Eight pairs in 16 random-matrix levels, with repulsive pairing

A grain has 16 twofold levels at ε₁, …, ε₁₆ = 0, 1, 2.5, 3.2, 3.6, 4.4, 5.5, 6.8, 7.9, 9.4, 9.9, 10.4, 11.5, 12, 13.4, 15. With b_i† creating a pair in level i and n_i = b_i†b_i = 0 or 1, H = Σ 2ε_i n_i − Σ G_ij b_i†b_j, where G_ij = −3 for all i and j. Bound the lowest energy E of 16 electrons that are all paired (12,870 states).

After allowing for any numerical error, bounds are rounded outwards (lower ones down, upper ones up). Gaps come from the printed numbers.

The best single filling of eight levels gives E ≤ 54 + 24 = 78. Second-order perturbation theory lowers that by 3²/2.2 + 3²/4.8 + 3²/5.2 + 3²/6.2 + … (64 terms) ≈ 46.392, to 31.608, which the bounds below show to be under E. ⟨H⟩ is linear in the positive matrix P_ij = ⟨b_i†b_j⟩ of trace 8, and a single pair's energies are ≥ 0.45, 2.60, 5.39, 6.73, …, so E ≥ 8·0.45 = 3.60. Yang's cap of 8·9/16 = 9/2 on P's eigenvalues gives E ≥ (9/2)·0.45 + (7/2)·2.60 ≥ 11.12.

Projected BCS gives E ≤ 67.391 and diagonalization gives E ≤ 66.018, a gain of 11.982 on the single filling, and gaps are shares of that. Minimizing ⟨H⟩ under more and more conditions that every state obeys (⪰ 0 marks a Gram matrix) gives lower bounds:
(1) P ⪰ 0, ⟨n_i⟩ ≤ 1 and Σ⟨n_i⟩ = 8 (136 moments, 40 ms): E ≥ 53.999, gap 100%. This optimum has |P(7,8)| = 0.23, above √((1 − ⟨n₇⟩)(1 − ⟨n₈⟩)) = √((1 − 1.00)(1 − 1.00)), which (2) forbids.
(2) Holes, ⟨b_i b_j†⟩ ⪰ 0 (136 moments, 50 ms): E ≥ 65.770, gap 2.1%.
(3) Positive density matrices for all 120 sets of two levels (256 moments, 0.4 s): E ≥ 65.770, no gain to these digits.
(4) ⟨n_i n_j⟩ ⪰ 0 and Σ_j ⟨n_i n_j⟩ = 8⟨n_i⟩ (256 moments, 0.4 s): E ≥ 65.796, gap 1.9%. This optimum violates (5), with the eigenvalue −0.042 at k = 8.
(5) The 32 matrices ⟨m b_i†b_j + (1 − m) b_j b_i†⟩ ⪰ 0, with m = n_k or 1 − n_k and i, j ≠ k (256 moments, 0.6 s): E ≥ 65.811, gap 1.7%.
(6) Both halves of (5) separately, with Σ_(k≠i,j) ⟨n_k b_i†b_j⟩ = 7 P_ij for i ≠ j (1,936 moments, 4 s): E ≥ 65.908, gap 0.92%.
At (5), dropping (2) gives 65.184, (3) gives 65.770 and (4) gives 65.770.

Some of the moments at some of these optima (uncertified), beside the trial states':
optimum | (1) | (2) | (4) | (6) | projected BCS | diagonalization
⟨n₁⟩ | 1.00 | 0.98 | 0.98 | 0.98 | 0.98 | 0.98
⟨n₅⟩ | 1.00 | 0.96 | 0.96 | 0.96 | 0.97 | 0.96
⟨n₆⟩ | 1.00 | 0.95 | 0.96 | 0.95 | 0.97 | 0.96
⟨n₇⟩ | 1.00 | 0.94 | 0.94 | 0.94 | 0.97 | 0.94
⟨n₈⟩ | 1.00 | 0.91 | 0.90 | 0.91 | 0.96 | 0.91
⟨n₉⟩ | 0.00 | 0.09 | 0.10 | 0.09 | 0.04 | 0.09
⟨n₁₀⟩ | 0.00 | 0.05 | 0.05 | 0.05 | 0.03 | 0.05
⟨n₁₁⟩ | 0.00 | 0.05 | 0.05 | 0.05 | 0.03 | 0.05
⟨n₁₂⟩ | 0.00 | 0.04 | 0.04 | 0.04 | 0.03 | 0.04
⟨n₁₆⟩ | 0.00 | 0.02 | 0.02 | 0.02 | 0.02 | 0.02
P(8,1) | −0.13 | 0.04 | 0.04 | 0.04 | 0.03 | 0.04
P(8,7) | −0.23 | 0.07 | 0.07 | 0.07 | 0.04 | 0.06
P(8,9) | 0.00 | −0.22 | −0.25 | −0.22 | −0.09 | −0.21
P(8,10) | 0.00 | −0.12 | −0.13 | −0.13 | −0.08 | −0.11
P(8,16) | 0.00 | −0.06 | −0.05 | −0.05 | −0.06 | −0.05
P's top eigenvalue | 1.23 | 1.58 | 1.56 | 1.54 | 1.35 | 1.51

In all, E is 65.908 to 66.018, with the lower bound from step (6), whose own certificate isn't printed. Other sectors are bounded by separate runs of step (6) and of the trial states. A single electron added to level 9 blocks it and brings ε = 7.9, for an energy of 75.211 to 75.300, while 8 pairs have 65.908 to 66.018 and 9 have 84.914 to 85.019. The first minus the mean of the other two, an odd–even difference, is −0.308 to −0.111, so this odd state lies below the paired states' mean.